Heat-bath dynamics of sequences of 4 letters with forbidden neighbours

Each site of an infinite chain holds one of a, b, c, d. There may be no string bb, cc, da or dc. All allowed configurations have equal weight. At rate 1 each site is redrawn given all the others. Bound the generator's gap Δ in equilibrium.

All bounds are rounded outwards (lower ones down, upper ones up). The percentage width comes from the printed bounds, as does the percentage after “at least”, which is rounded down.

Minus the generator is H = Σhᵢ, with projectors hᵢ = 1 − (conditional average over site i). In each context, with a dot for that site, the odds of a:b:c:d are
1:1:1:0 in a·a
1:0:1:1 in a·b b·b b·d
1:1:0:0 in a·c c·a c·c
1:1:1:1 in a·d
1:0:1:0 in b·a
1:0:0:1 in c·b
1:1:0:1 in c·d
0:1:0:1 in d·d
Elsewhere its value is forced.
The moves connect all fillings of 4 or more sites, so only constants are invariant.

Path coupling gives Δ ≥ κ if a one-site difference between two copies always heals faster, by κ, than it spreads. The same update rule extends to forbidden configurations, so the copies may pass through those. The difference heals at rate 1, and spreads at the total variation by which it shifts a neighbour's law. When the site beyond is a, b, c, d, that is:
difference | left | right | worst total
a/b | 1/3, 1/3, 1/2, 1 | 1/3, 0, 1/2, 1/4 | 3/2
a/c | 1/3, 1/2, 0, 0 | 1/3, 1/3, 0, 1/4 | 5/6
a/d | 1/4, 1/3, 1/3, 1/2 | 2/3, 2/3, 1/2, 1/2 | 7/6
b/c | 2/3, 2/3, 1/2, 1 | 1/2, 1/3, 1/2, 1/3 | 3/2
b/d | 1/4, 0, 1/3, 1/2 | 1, 2/3, 1, 2/3 | 3/2
c/d | 1/2, 2/3, 1/3, 1/2 | 1/2, 1/2, 1/2, 1/3 | 7/6
So κ = 1 − 3/2 = −1/2, which fails.

H² is H plus anticommutators, and only nearby ones can be negative. They obey {hᵢ,hⱼ} ≥ −c(hᵢ + hⱼ), with c the largest canonical correlation below 1 between the two sites, given the rest. The leading cases, one for each nonzero value:
context | joint weights | c²
a··a | [[1,1,1,0], [1,0,1,0], [1,1,0,0], [0,1,0,0]] | 36x² − 17x + 1 = 0, x = (17 + √145)/72
a··b | [[1,0,1,1], [1,0,1,1], [1,0,0,1], [0,0,0,1]] | 72x² − 19x + 1 = 0, x = (19 + √73)/144
a··c | [[1,1,0,0], [1,0,0,0], [1,1,0,0], [0,1,0,0]] | 1/3
a··d | [[1,1,1,1], [1,0,1,1], [1,1,0,1], [0,1,0,1]] | (4x − 1)(1296x² − 81x + 1) = 0, x = 1/4
b··c | [[1,1,0,0], [0,0,0,0], [1,1,0,0], [0,1,0,0]] | 1/6
c··a | [[1,1,1,0], [1,0,1,0], [0,0,0,0], [0,1,0,0]] | 1/2
c··b | [[1,0,1,1], [1,0,1,1], [0,0,0,0], [0,0,0,1]] | 2/9
c··d | [[1,1,1,1], [1,0,1,1], [0,0,0,0], [0,1,0,1]] | 144x² − 46x + 1 = 0, x = (23 + √385)/144
d··d | [[0,0,0,0], [1,0,1,1], [0,0,0,0], [0,1,0,1]] | 7/12
So c ≤ 0.764: H² ≥ (1 − 2c)H has coefficient −0.528 and fails.

The transfer matrix on a, b, c, d is [[1,1,1,1], [1,0,1,1], [1,1,0,1], [0,1,0,1]]. From (x + 1)(x³ − 3x² + 1) = 0 its top eigenvalue is 2.879, with left vector (1, 1.137, 0.7422, 1.532) and right (1, 0.7422, 0.7422, 0.3949). Unrounded, these give P(aa) = 0.116, P(ab) = 0.0859, P(ac) = 0.0859, P(ad) = 0.0457, P(ba) = 0.132, P(bc) = 0.0977, P(bd) = 0.0520, P(ca) = 0.0859, P(cb) = 0.0638, P(cd) = 0.0339, P(db) = 0.132, P(dd) = 0.0700, which add up to 1 before rounding.

Upper bounds. A test function Σₓe^(ikx)uₓ gives Δ ≤ f/S, its Dirichlet form over its variance, per site. Below, [w] is 1 where the string w occurs and 0 elsewhere. For u = [b] at k = π, f sums probability × rate × |change|² over one direction of each move that contributes: a(b→a)a 0.0402 × 1/3 × 1; a(b→a)c 0.0298 × 1/2 × 1; a(b→a)d 0.0159 × 1/4 × 1; a(c→b)a 0.0402 × 1/3 × 1; a(c→b)d 0.0159 × 1/4 × 1; a(d→b)d 0.0159 × 1/4 × 1; c(b→a)a 0.0298 × 1/2 × 1; c(b→a)c 0.0221 × 1/2 × 1; c(b→a)d 0.0118 × 1/3 × 1; c(d→b)d 0.0118 × 1/3 × 1; d(d→b)d 0.0243 × 1/2 × 1. S is the Fourier sum of the covariances at all distances, and both come from unrounded values. The best few distinct bounds from each length of string, with k the best multiple of π/2 or π/3 for each u:
u | mean | covariance at distance 0, 1, … | k | S | f | Δ ≤
[b] | 0.281 | 0.202, −0.0792, 0.0226 | π | 0.431 | 0.0996 | 0.232
[d] | 0.202 | 0.161, 0.0294, 0.00797 | 0 | 0.240 | 0.0976 | 0.407
[b] − [c] | 0.0977 | 0.455, −0.171, 0.0583 | π | 0.978 | 0.251 | 0.257
[b] − [d] | 0.0797 | 0.477, −0.120, 0.0442 | π | 0.846 | 0.237 | 0.281
[ba] | 0.132 | 0.114, −0.0173, −0.00145 | π | 0.1475 | 0.09924 | 0.673
[db] | 0.132 | 0.114, −0.0173, −0.00145 | π | 0.1475 | 0.06575 | 0.446
Optimizing u on 2, 3, 4, 5 sites (8, 23, 66, 190 parameters, 0.1 s) gives Δ ≤ 0.159, 0.131, 0.128, 0.128 at k = π.

Lower bounds. Let εₘ be the least nonzero level of m consecutive terms with the worst fixed boundary. Terms more than 1 apart commute, so their products are ≥ 0, and ‖h‖ ≤ 1. Squaring the block and adding its translates, as Knabe did, then gives Δ ≥ (mεₘ − 1)/(m − 1), which no length below makes positive. A semidefinite program also finds a γ for which H² − γH splits into positive m-term pieces and positive distant products, so Δ ≥ γ.
m | largest matrix | εₘ ≥ | that boundary | unknowns in the program | γ | seconds
2 | 12 | 0.2362 | d…d | 27 | fails (≈ −0.31) | 0.04
3 | 35 | 0.0787 | d…b | 316 | 0.0451 | 0.2
4 | 101 | 0.0267 | d…a | 2909 | 0.105 | 6
5 | 291 | 0.0345 | d…c | – | not run | 0.2

So 0.105 ≤ Δ ≤ 0.128, a width of 18% of the upper bound. The level ε₅ ≤ 0.0346, with 17, 42, 31, 9, 1% of its energy on successive terms, lies at least 67% below Δ: the ends put it inside the bulk gap.